Forces and potentials from energy bounds for ¹A₁, ³B₂ and ¹B₂ in Li₂H⁵⁺ (isosceles triangle with apex angle 120°, R = 0.6 bohr)

Two electrons move in the continuum around fixed nuclei: Li(1) and Li(2) are each a distance R from H, at an angle of 120°, where R = 0.6. In atomic units Ĥ = h₁ + h₂ + 1/r₁₂, with h = −∇²/2 − 3/r_Li(1) − 1/r_H − 3/r_Li(2). Energies omit the nuclear repulsion, 2·3/0.6 + 9/1.039 ≈ 18.66. The point group is C2v, with Li(1) at (0, 0.52, −0.04), H at (0, 0, 0.26) and Li(2) at (0, −0.52, −0.04). In each of the sectors ¹A₁ (totally symmetric), ³B₂ (transforming like y) and ¹B₂, the levels are E₀ ≤ E₁ ≤ …, with each multiplet counted once. What does an enclosure of E₀ prove about the exact state?

Bounds are rounded outwards (lower ones and ρ down, upper ones up), and the factor 2λ + 2c − s is rounded up. Relative widths come from the printed numbers.

Certified lower bounds on the levels of h include −9.968 (1a₁), −7.769 (1b₂), −4.702 (2a₁), −2.929 (2b₂) and −2.806 (3b₂). Their sums bound the levels of Ĥ, as the repulsion is positive. Bazley's projection, 1/r₁₂ ≥ (Q r₁₂ Q)⁻¹ with Q spanned by the pairs of 36 orbitals, restores part of it:

sector | some low configurations without repulsion | Bazley's E₀ ≥ | Bazley's E₁ ≥
¹A₁ | (1a₁)² −19.936, (1b₂)² −15.538, 1a₁ 2a₁ −14.670 | −18.450 | −14.188
³B₂ | 1a₁ 1b₂ −17.737, 1a₁ 2b₂ −12.897, 1a₁ 3b₂ −12.774 | −16.747 | −12.283
¹B₂ | 1a₁ 1b₂ −17.737, 1a₁ 2b₂ −12.897, 1a₁ 3b₂ −12.774 | −15.974 | −12.244

A normalized ψ of K correlated Gaussians has λ = ⟨Ĥ⟩ and r = (Ĥ − λ)ψ. Even with half its kinetic energy, h is certified to stay above −14.5. So with T the electrons' kinetic energy and any s > 0, Ĥ + c ≥ (T + s)/2 for c = 29 + s/2. Given ρ ≤ E₁ and μ ≥ ⟨r|(Ĥ + c)⁻¹|r⟩, the weighted Temple inequality bounds λ − E₀ by ε = μ(ρ + c)/(ρ − λ). Where Bazley's bound on E₀ is closer, ε is the distance to that. The part χ of ψ orthogonal to the exact state lies above ρ and has ⟨χ|Ĥ − E₀|χ⟩ ≤ ε, so ‖χ‖² ≤ b = ε/(ρ − λ) and ⟨χ|T|χ⟩ ≤ τ = 2ε + (2λ + 2c − s)b. By hydrogen's inequality ⟨χ|1/r|χ⟩ ≤ ‖χ‖‖∇χ‖, its 1/r₁₂ is at most √(bτ), and its Σ1/r over both electrons twice that. For an operator A ≥ 0, √⟨A⟩ obeys the triangle inequality, so the exact mean lies between the two values (√⟨ψ|A|ψ⟩ ± √⟨χ|A|χ⟩)², once the larger is divided by 1 − b. Each step is rounded outwards, with μ covering the rounding of λ, and each ± has one more unit in its last digit for the rounding of the root before it.

¹A₁ has ρ = −14.188, s = 5 and c = 31.5. Some smaller bases give:

K | λ | μ | ε | b | τ | √(T in ψ) ± √τ | exact T
32 | −18.36775 | 0.00173 | 0.00717 | 0.00172 | 0.0510 | 2.917 ± 0.227 | [7.2, 10.0]
64 | −18.368344 | 0.000179 | 0.000742 | 0.000178 | 0.00528 | 2.9170 ± 0.0728 | [8.08, 8.95]
128 | −18.3684041 | 1.87×10⁻⁵ | 0.0000775 | 1.86×10⁻⁵ | 0.000551 | 2.9170 ± 0.0236 | [8.37, 8.65]

At K = 256 (83 s), λ = −18.3684097 and μ = 2.95×10⁻⁶. Rounding up, ε = 0.0000123, b = 0.0000123/4.1804097 = 2.95×10⁻⁶, τ = 2·0.0000123 + 21.27·2.95×10⁻⁶ = 8.74×10⁻⁵ and √(bτ) = 1.61×10⁻⁵.

A | mean in ψ | its root ± √(bound in χ) | exact mean | relative width
T | 8.508957 | 2.91701 ± 0.00936 | [8.45, 8.57] | 1.4%
1/r₁₂ | 1.454475 | 1.20602 ± 0.00403 | [1.444, 1.465] | 1.4%
Σ1/r_Li(1) | 4.060955 | 2.01518 ± 0.00569 | [4.038, 4.084] | 1.1%
Σ1/r_H | 3.966113 | 1.99151 ± 0.00569 | [3.943, 3.989] | 1.2%

³B₂ has ρ = −12.283, s = 5 and c = 31.5. Some smaller bases give:

K | λ | μ | ε | b | τ | √(T in ψ) ± √τ | exact T
32 | −16.72685 | 0.00112 | 0.00485 | 0.00110 | 0.0368 | 3.339 ± 0.193 | [9.8, 12.5]
64 | −16.727255 | 9.40×10⁻⁵ | 0.000407 | 9.16×10⁻⁵ | 0.00307 | 3.3394 ± 0.0556 | [10.78, 11.53]
128 | −16.7272861 | 9.90×10⁻⁶ | 0.0000429 | 9.66×10⁻⁶ | 0.000323 | 3.3394 ± 0.0181 | [11.03, 11.28]

At K = 256 (84 s), λ = −16.72728909 and μ = 1.69×10⁻⁶. Rounding up, ε = 0.00000731, b = 0.00000731/4.44428909 = 1.65×10⁻⁶, τ = 2·0.00000731 + 24.55·1.65×10⁻⁶ = 5.52×10⁻⁵ and √(bτ) = 9.55×10⁻⁶.

A | mean in ψ | its root ± √(bound in χ) | exact mean | relative width
T | 11.151502 | 3.33939 ± 0.00744 | [11.101, 11.202] | 0.91%
1/r₁₂ | 0.985458 | 0.99270 ± 0.00311 | [0.979, 0.992] | 1.3%
Σ1/r_Li(1) | 4.235208 | 2.05796 ± 0.00439 | [4.217, 4.254] | 0.87%
Σ1/r_H | 3.453003 | 1.85823 ± 0.00439 | [3.436, 3.470] | 0.98%

¹B₂ has ρ = −12.244, s = 5 and c = 31.5. Some smaller bases give:

K | λ | μ | ε | b | τ | √(T in ψ) ± √τ | exact T
32 | −15.8086 | 0.00213 | 0.0116 | 0.00326 | 0.110 | 3.167 ± 0.333 | [8.0, 12.3]
64 | −15.80943 | 0.000212 | 0.00115 | 0.000323 | 0.0109 | 3.167 ± 0.106 | [9.3, 10.8]
128 | −15.809504 | 2.39×10⁻⁵ | 0.000130 | 3.65×10⁻⁵ | 0.00123 | 3.1671 ± 0.0352 | [9.80, 10.26]

At K = 256 (82 s), λ = −15.8095109 and μ = 3.57×10⁻⁶. Rounding up, ε = 0.0000193, b = 0.0000193/3.5655109 = 5.42×10⁻⁶, τ = 2·0.0000193 + 26.39·5.42×10⁻⁶ = 0.000182 and √(bτ) = 3.15×10⁻⁵.

A | mean in ψ | its root ± √(bound in χ) | exact mean | relative width
T | 10.03063 | 3.1671 ± 0.0136 | [9.94, 10.12] | 1.8%
1/r₁₂ | 1.794755 | 1.33968 ± 0.00563 | [1.779, 1.810] | 1.7%
Σ1/r_Li(1) | 4.025006 | 2.00624 ± 0.00795 | [3.993, 4.057] | 1.6%
Σ1/r_H | 3.484862 | 1.86678 ± 0.00795 | [3.455, 3.515] | 1.7%

The total energy E is E₀ ∈ [λ − ε, λ] plus the centres' own [18.6602, 18.6603]. The virial theorem gives the force on a uniform stretch, −R dE/dR = E + ⟨T⟩:

state | E | E + ⟨T⟩ | dE/dR | the frame tends to
¹A₁ | [0.2917, 0.2919] | [8.7417, 8.8619] | [−14.77, −14.56] | expand
³B₂ | [1.9329, 1.9331] | [13.0339, 13.1351] | [−21.90, −21.72] | expand
¹B₂ | [2.8506, 2.8508] | [12.7906, 12.9708] | [−21.62, −21.31] | expand

The exact means are ordered (with overlapping ones in braces) as follows.
T: ¹A₁ < ¹B₂ < ³B₂
1/r₁₂: ³B₂ < ¹A₁ < ¹B₂
Σ1/r_Li(1): {¹B₂, ¹A₁} < ³B₂
Σ1/r_H: {³B₂, ¹B₂} < ¹A₁